Cutting a C₂₂H₁₆ hydrocarbon with four hexagons into fragments: lower bounds in the Hubbard model

The molecule is C₂₂H₁₆, with the SMILES c1ccc(-c2ccc(-c3cccc4ccccc34)cc2)cc1. Its 22 carbons, numbered in that order, have one π orbital each, and the 25 bonds are 1–2–…–18, 19–20, 21–22, 1–22, 4–21, 5–20, 8–19, 9–18 and 13–18. The Hamiltonian is H = −t Σ hᵢⱼ + U Σ nᵢ↑nᵢ↓, where hᵢⱼ = Σσ (c†ᵢσ cⱼσ + h.c.) hops along a bond. Here t = 1 and U = 4, so energies are in units of t.

We bound E₀, the lowest energy of this finite lattice model with 22 π electrons, using interacting pieces of at most six atoms.

Bounds are rounded outwards (lower ones down, upper ones up), unless marked “about”. Gaps and percentages come from the printed numbers.

From above, the best determinant found, which breaks spin symmetry with |n↑ − n↓| up to 0.77, gives −11.570 and a matrix-product state of bond dimension 300 gives E₀ ≤ −14.293, with a hopping energy of −24.6. For a lower bound, put xᵢ = nᵢ − 1 and qᵢ = xᵢ²/2. Since Σxᵢ = 0, the on-site terms equal 4Σqᵢ. If H is cut into pieces, E₀ is at least the sum of their lowest eigenvalues, each taken over all electron numbers N and spins S (Anderson's bound).

Start with the bonds. Each term is shared equally among those of the 25 pieces that contain it. Like pieces share a row.

piece | how many | N, S | energy ≥
−h₁₂ + 2(q₁ + q₂) | 11 | 2, 0 | −1.2361
−h₃₄ + 2q₃ + (4/3)q₄ | 10 | 2, 0 | −1.3334
−h₄₅ + (4/3)(q₄ + q₅) | 4 | 2, 0 | −1.4416

So E₀ ≥ −11×1.2361 − 10×1.3334 − 4×1.4416 = −32.6975. The pieces' ground states disagree: ⟨q₄⟩ is 0.154 in {3, 4} but 0.171 in {4, 5} (the symmetry-averaged trial state has 0.129). Moving a little of a term to the piece where it contributes the higher energy raises the sum.

The next table tunes the shares, then adds a free-electron piece that spans the whole graph (its minimum is −Σ|one-electron levels|), and then lets overlapping pieces trade terms Sᵢ·Sⱼ, xᵢxⱼ and longer hops that cancel in the sum. A linking piece is a bond that those rings miss, with its neighbours if that makes at most six.

pieces | how many | atoms in each | equal | tuned | free piece | trades | gap/hopping energy | seconds
bonds | 25 | 2 | −32.70 | −32.63 | −25.22 | −25.22 | 44% | 2.9
stars (an atom and its neighbours) | 22 | 3–4 | −19.76 | −17.34 | −17.34 | −17.20 | 12% | 6.8
connected triples | 34 | 3 | −21.47 | −19.49 | −19.19 | −19.17 | 20% | 12
hexagons with linking pieces | 6 | 6 | −17.24 | −16.18 | −16.17 | −15.97 | 6.8% | 24
connected sets of four | 53 | 4 | −21.35 | −16.77 | −16.77 | −16.18 | 7.7% | 51
bonds with all their neighbours | 25 | 4–6 | −19.36 | −16.44 | −16.44 | −15.84 | 6.3% | 63

For the bonds with all their neighbours, the three steps remove 58%, 0% and 12% of the equal shares' gap. Without the free piece, the tuned bonds do worse than simply dropping U, which gives about −30.47.

Here is a whole certificate on the hexagons with linking pieces, with the shares from the column “tuned” rounded. A piece's slack is its mean in the trial state less its bound.

piece | copies | N, S | energy ≥ | slack
−(h₁₂ + h₁,₂₂ + h₂₃ + h₂₁,₂₂) − 0.4(h₃₄ + h₄,₂₁) + 4(q₁ + q₂ + q₂₂) + 3.5(q₃ + q₂₁) − 0.4q₄ | 1 | 6, 0 | −3.055 | 0.084
−0.6(h₃₄ + h₄,₂₁) − h₄₅ − 0.4(h₅₆ + h₅,₂₀) + 0.5(q₃ + q₂₁) + 4.4q₄ + 3.2q₅ + 0.1(q₆ + q₂₀) | 1 | 6, 0 | −1.825 | 0.314
−0.6(h₅₆ + h₅,₂₀) − (h₆₇ + h₁₉,₂₀) − 0.7(h₇₈ + h₈,₁₉) + 0.8q₅ + 3.9(q₆ + q₂₀) + 4(q₇ + q₁₉) + 1.3q₈ | 1 | 6, 0 | −2.934 | 0.217
−0.3(h₇₈ + h₈,₁₉) − (h₈₉ + h₉,₁₈) − 0.6h₉,₁₀ + 2.7q₈ + 4.2q₉ + 0.1q₁₀ + 1.2q₁₈ | 1 | tie, 5 to 7 electrons | −2.164 | 0.490
−0.4h₉,₁₀ − (h₁₀,₁₁ + h₁₁,₁₂ + h₁₂,₁₃) − 0.3h₁₃,₁₈ − 0.2q₉ + 3.9q₁₀ + 4(q₁₁ + q₁₂) + 1.9q₁₃ + 0.3q₁₈ | 1 | 6, 0 | −2.420 | 0.303
−(h₁₃,₁₄ + h₁₄,₁₅ + h₁₅,₁₆ + h₁₆,₁₇ + h₁₇,₁₈) − 0.7h₁₃,₁₈ + 2.1q₁₃ + 4(q₁₄ + q₁₅ + q₁₆ + q₁₇) + 2.5q₁₈ | 1 | 6, 0 | −3.783 | 0.479

So E₀ ≥ −3.055 − 1.825 − 2.934 − 2.164 − 2.420 − 3.783 = −16.181. The slacks add up to 1.887, which is this certificate's gap up to rounding, and 26% of that lies in the piece on {7, 8, 9, 10, 18, 19}. The best entry in the table of all the cuts gives −15.84 ≤ E₀ ≤ −14.293.